A Peierls distortion of the spinless t–V model on the chain of corner-sharing tetrahedra at n = 2/3

Spinless fermions move on an infinite one-dimensional lattice with sites A, B and C in each cell. Each cell's bonds, with the far end's cell offset in brackets, are of three types:
  α: A–B, A–C, B–A(1), C–A(1)
  β: B–C
  γ: A–A(1)
Coordination numbers are 6 for A, and 3 for B and C.

  H = Σ_bonds [−t T_ij + V n_i n_j],

with T_ij = c†_i c_j + h.c. and n_i = c†_i c_i. Here t = 1 and V = −1. There are n = 2/3 fermions per site, or 2 per cell, and e is the ground-state energy per site. A static distortion multiplies t by 1 + u on A–B and B–A(1), and by 1 − u on A–C and C–A(1), at an elastic cost Ku² per site, with |u| ≤ 1. For which K does the minimum of Φ = e(u) + Ku² provably lie at u ≠ 0, and where?

Bounds on e, Φ and |u| are rounded outwards (lower ones down, upper ones up), and the limits on K down; a tiny safety margin can shift even round values. Gaps come from the printed numbers.

Lower bounds come from Anderson's argument. In a symmetry-averaged state equivalent terms have equal means, so one cell of H − μ Σ n_i has the same mean as any cluster operator h with the same total coefficient for each type of term. That mean is at least the lowest level of h over all particle numbers. The equivalent sites are B ~ C. At u ≠ 0 only the symmetries that keep the distortion count, so some types split. The coefficients are optimized on the sites A0 B0 C0 A1 B1 C1, and then on A0 B0 C0 A1 B1 C1 A2 B2 C2 A3 B3 C3 A4, there with T_ij and n_i n_j allowed on further pairs, in 4 s a point. Sites are named by position, so B1 is site B of cell 1. Upper bounds are from matrix-product states of bond dimension up to 56. The gap between the two is given relative to the energy 0.573 that the undistorted trial state gains over uncorrelated sites, filled at random. At u = 0 these have energy −0.889.

At u = 0, with sites numbered from 1 as listed, the coefficients on six sites, at μ = −1.44, round to
  h = −0.99(T_12 + T_13)/2 − 1.76(T_24 + T_34)/2 − 1.25(T_45 + T_46)/2 − 0.82 T_23 − 0.18 T_56 − T_14 − 0.81(n_1 n_2 + n_1 n_3)/2 − 1.47(n_2 n_4 + n_3 n_4)/2 − 1.72(n_4 n_5 + n_4 n_6)/2 − 0.39 n_2 n_3 − 0.61 n_5 n_6 − n_1 n_4 + 0.25 n_1 + 1.19 n_4 + 1.4(n_2 + n_3)/2 + 1.48(n_5 + n_6)/2.
With 0, 1, 2, … fermions the lowest levels are about 0.00, −1.673, −1.671, −1.673, −1.651, −1.670, −1.680. The proved minimum gives e ≥ [−1.6801 − 1.44 × 2]/3 ≥ −1.521. A separate certificate, not shown, has less rounded coefficients, and its own minimum over all particle numbers gives −1.519.

At u = 0.5, the coefficients on six sites, at μ = −1.37, round to
  h = −0.9 T_12 − 1.24 T_24 − 0.86 T_45 − 0.29 T_13 − 0.51 T_34 − 0.2 T_46 − 0.64 T_23 − 0.36 T_56 − T_14 − 0.49 n_1 n_2 − 0.67 n_2 n_4 − 0.84 n_4 n_5 − 0.2 n_1 n_3 − 0.69 n_3 n_4 − 1.11 n_4 n_6 − 0.39 n_2 n_3 − 0.61 n_5 n_6 − n_1 n_4 + 0.21 n_1 + 1.16 n_4 + 0.46 n_2 + 0.91 n_5 + 0.45 n_3 + 0.92 n_6.
The levels are about 0.00, −1.886, −1.887, −1.890, −1.890, −1.892, −1.890. The proved minimum gives e ≥ [−1.8918 − 1.37 × 2]/3 ≥ −1.544.

The table's other lower bounds, including all those on 13 sites, come from separate certificates that are not shown. Unless stated otherwise, what follows uses the better lower bound in each row.
u | lower bound, 6 sites | lower bound, 13 sites | upper bound | gap
0 | −1.519 | −1.509 | −1.462 | 8.2%
0.1 | −1.520 | −1.510 | – | –
0.2 | −1.523 | −1.512 | −1.428 | 15%
0.3 | −1.527 | −1.516 | −1.440 | 13%
0.4 | −1.533 | −1.522 | −1.487 | 6.1%
0.5 | −1.544 | −1.530 | −1.464 | 12%
0.6 | −1.569 | −1.553 | −1.541 | 2.1%
0.8 | −1.658 | −1.634 | −1.629 | 0.87%
1 | −1.767 | −1.728 | – | –

The lattice distorts if some trial state has Φ below the lower bound at u = 0:
  u = 0.2: −1.428 is too high
  u = 0.3: −1.440 is too high
  u = 0.4: −1.487 is too high
  u = 0.5: −1.464 is too high
  u = 0.6: (−1.509 + 1.541)/0.6² proves it for K < 0.088
  u = 0.8: (−1.509 + 1.629)/0.8² proves it for K < 0.187
So u ≠ 0 for every K < 0.187. The bound from six sites would reach K < 0.171. If the trial energy at u = 0 were exact, the limit would be 0.260.

A symmetry reverses u, and e is concave in u since H is linear in it. So between grid points e lies above the chords of the lower bounds. At K = 0.15 the best trial state has Φ ≤ −1.629 + 0.15 × 0.8² ≤ −1.533.
range of u | slope of the chord | Φ is at least | verdict
0 to 0.1 | −0.01 | −1.510 | excluded
0.1 to 0.2 | −0.02 | −1.509 | excluded
0.2 to 0.3 | −0.04 | −1.506 | excluded
0.3 to 0.4 | −0.06 | −1.503 | excluded
0.4 to 0.5 | −0.08 | −1.498 | excluded
0.5 to 0.6 | −0.23 | −1.499 | excluded
0.6 to 0.8 | −0.405 | −1.538 | possible
0.8 to 1 | −0.47 | −1.578 | possible
Solving for the crossings, and rounding outwards, leaves 0.77 ≤ |u| ≤ 1.

At K = 0.1, u = 0.8 gives Φ ≤ −1.565, which leaves 0.77 ≤ |u| ≤ 1. At K = 0.3, u = 0 gives Φ ≤ −1.462, which leaves |u| ≤ 0.47. At K = 0.9, u = 0 gives Φ ≤ −1.462, which leaves |u| ≤ 0.24.